A strict-correlation bound on the ground state of three electrons hopping on 8 sites of a face-centred cubic lattice

A finite lattice model has three spin-½ electrons, at most two per site. With coordinates in units of 1/√2, the sites are A (2,1,0), B (0,0,1), C (1,1,1), D (3,1,1), E (2,2,1), F (1,3,1), G (2,1,2), H (1,2,2). The Coulomb pair energy 100/r is rounded to w = 100, 71, 58, 50, 45 at squared distances r² = 1, 2, 3, 4, 5. A pair on one site has w = 150. An attraction −w to each of B, D and F (−150 on the site itself) gives the rounded site energies v = A −216, B −240, C −242, D −245, E −250, F −245, G −216, H −216. With n_i counting the particles on site i, the Hamiltonian is Ĥ = T + Σ v_i n_i + W, where W is the total repulsion and T hops with amplitude −t = −30 along the bonds AC, AD, AE, BC, CE, CG, CH, DE, DG, EF, EG, EH, FH, GH. E₀ is its lowest eigenvalue.

Bounds are rounded outwards (lower ones down, upper ones up). Gaps come from the printed numbers.

The pair energies are
    A   B   C   D   E   F   G   H
A 150  58 100 100 100  58  71  58
B     150 100  45  50  45  58  58
C         150  71 100  71 100 100
D             150 100  50 100  58
E                 150 100 100 100
F                     150  58 100
G                         150 100
H                             150

Upper bounds. Without hopping, the best configuration (list of occupied sites) is BDF, with repulsion 45 + 45 + 50 = 140 and site energy −730, so E₀ ≤ −590. A trial vector from diagonalizing 224 states of least |S_z| gives E₀ ≤ −744.41, with ⟨n⟩ = A 0.17, B 0.88, C 0.27, D 0.35, E 0.57, F 0.27, G 0.24, H 0.24 (rounding makes them total 2.99). Gaps are relative to the 154.41 that hopping gains.

Lower bounds. For any potential u, Ĥ = (T + Σ (v_i + u_i) n_i) + (W − Σ u_i n_i). The first part describes free fermions, and is at least the sum of its lowest filled levels, which are rounded down here. The second is classical, and is at least its minimum over the 112 configurations.
1. Take u = 0. The filled levels sum to −2·356.07 − 265.31 = −977.45. The classical minimum is 140, at BDF. So E₀ ≥ −837.45 (gap 60%).
2. Take u = −v, which leaves bare hopping. The filled levels sum to −2·120.80 − 30.00 = −271.60. The classical minimum is 140 − 730 = −590, at BDF. So E₀ ≥ −861.60 (gap 76%).
3. Take the mean field of the trial occupations, Σ_{j≠i} w_ij ⟨n_j⟩ + 75⟨n_i⟩, rounded and shifted: u = (42, 0, 87, 23, 54, 14, 53, 47). The filled levels sum to −2·307.69 − 248.11 = −863.49. The classical minimum is 192 − 124 = 68, at CDF. So E₀ ≥ −795.49 (gap 33%).
4. Maximize over u, which is Kohn–Sham theory with the strictly correlated functional, and round: u = (26, 0, 52, 10, 60, 8, 26, 26). The filled levels sum to −2·320.32 − 252.00 = −892.64. The classical minimum is 208 − 86 = 122, at ABE (tied with ABH, BDF, BEG, BEH and CDF). So E₀ ≥ −770.64 (gap 17%).

Before u is rounded, mixtures of the free ground states and of the classical minima share one density, A 0.18, B 0.62, C 0.38, D 0.39, E 0.48, F 0.39, G 0.28, H 0.27 (uncertified; rounding makes them total 2.99). The gap of 26.23 has two sources: the trial vector lies 6.08 above step 4's sum of levels and 20.15 above its classical minimum. Eight of the vector's likeliest configurations are
configuration | repulsion W | Σu | W − Σu above its minimum | probability
BDE | 45 + 50 + 100 = 195 | 70 | 3 | 0.090
BEG | 50 + 58 + 100 = 208 | 86 | 0 | 0.067
BEE | 50 + 50 + 150 = 250 | 120 | 8 | 0.066
BEH | 50 + 58 + 100 = 208 | 86 | 0 | 0.064
BEF | 50 + 45 + 100 = 195 | 68 | 5 | 0.059
BDF | 45 + 45 + 50 = 140 | 18 | 0 | 0.056
BDH | 45 + 58 + 58 = 161 | 36 | 3 | 0.051
BCE | 100 + 50 + 100 = 250 | 112 | 16 | 0.049

Changing the hopping, with u optimized anew and each gap relative to that hopping's gain:
t | E₀ ≥, with u = 0 | E₀ ≥, best u | E₀ ≤ | gap
2 | −609.8 | −590.747 | −590.500 | 49%
5 | −627.1 | −595.37 | −593.38 | 59%
20 | −750.6 | −687.34 | −666.06 | 28%
30 | −837.5 | −770.64 | −744.41 | 17%
50 | −1015.2 | −941.68 | −911.79 | 9.3%
200 | −2370.1 | −2278.78 | −2243.11 | 2.2%